Inner projections for two electrons on a sphere

Two electrons on the surface of a sphere in ℝ³ have H = −½(∇₁² + ∇₂²) + V, with V = 0.5/r along the chord r, for unit radius. For a radius of 0.5 bohr the energy is E/0.25 hartree. E is the lowest level of symmetry ¹S, whose states are functions of r alone.

Bounds are rounded outwards (lower ones down, upper ones up). Gaps come from the printed numbers.

Write the state as f(r) times the free state with orbital momenta 0 and 0. On f, H = K + V, and means ⟨…⟩ have the weight r on [0, 2]. Here Krᵏ = ¼k(k + 2) rᵏ − k² rᵏ⁻², so Kr = −1/r + (3/4)r and Kr² = −4 + 2r². Its levels are 0, 2, 6, … ⟨Krᵏ⟩ = 0 and ⟨r⟩ = 4/3 give ⟨r⁻¹⟩ = 1, ⟨r²⟩ = 2, ⟨r³⟩ = 16/5, ⟨r⁴⟩ = 16/3 and ⟨r⁵⟩ = 64/7.

Schwarz's inequality gives V ≥ |g⟩⟨g|/⟨g²/V⟩ for any g. Choosing g = (K − ε)f makes this weaker repulsion solvable: it lifts as many of K's levels above ε as the quadratic form G = ⟨fg⟩ + ⟨g²/V⟩ has negative directions. Try f = 1 + (1/2)r, with Kf = −(1/2)/r + (3/8)r and 1/V = r/0.5:
⟨f²⟩ = ⟨1 + r + (1/4)r²⟩ = 1 + 4/3 + 1/2 = 17/6
⟨f Kf⟩ = ⟨−(1/2)/r − 1/4 + (3/8)r + (3/16)r²⟩ = −1/2 − 1/4 + 1/2 + 3/8 = 1/8
⟨rf²⟩ = ⟨r + r² + (1/4)r³⟩ = 4/3 + 2 + 4/5 = 62/15
⟨rf Kf⟩ = ⟨−1/2 − (1/4)r + (3/8)r² + (3/16)r³⟩ = −1/2 − 1/3 + 3/4 + 3/5 = 31/60
⟨r(Kf)²⟩ = ⟨(1/4)/r − (3/8)r + (9/64)r³⟩ = 1/4 − 1/2 + 9/20 = 1/5.
So G ≈ 0.52500 − 4.9000ε + 8.2667ε², negative from 0.140 to 0.452. Hence E ≥ 0.452. This f has the exact cusp, so (K + V)f = 1/4 + (3/8)r, with mean 0.45588 and variance 0.00173. Temple's bound with the free level 2 is 0.454.

At ε = 0.455, one level must be lifted:
f = 1 + 0.48r − 0.027r²
g = −0.48/r − 0.347 + 0.1416r − 0.041715r²
⟨fg⟩ ≈ ⟨−0.48/r − 0.5774 − 0.012r + 0.035622r² − 0.023846r³ + 0.0011263r⁴⟩ ≈ −1.07246
⟨g²/V⟩ ≈ ⟨0.4608/r + 0.66624 − 0.031054r − 0.11645r² + 0.098002r³ − 0.023627r⁴ + 0.0034803r⁵⟩ ≈ 1.07215.
G ≈ −0.00031 < 0, so E ≥ 0.455. Bazley's projection on 1, 2, 4, 8 and 16 of K's eigenfunctions gives 0.375, 0.417, 0.437, 0.4466 and 0.4510.

Building f from the first n of 1, r, r², …, with Rayleigh–Ritz in the same, encloses E. Gaps are relative to V's shift of this level, about 0.455.
n | lower | upper | gap | time
2 | 0.4541 | 0.4553 | 0.26% | 10 ms
3 | 0.455120 | 0.455153 | 0.0073% | 10 ms
4 | 0.4551491 | 0.4551503 | 0.00026% | 10 ms
6 | 0.4551501905 | 0.4551501920 | 3.3×10⁻⁷% | 20 ms
So 0.4551501905 ≤ E ≤ 0.4551501920.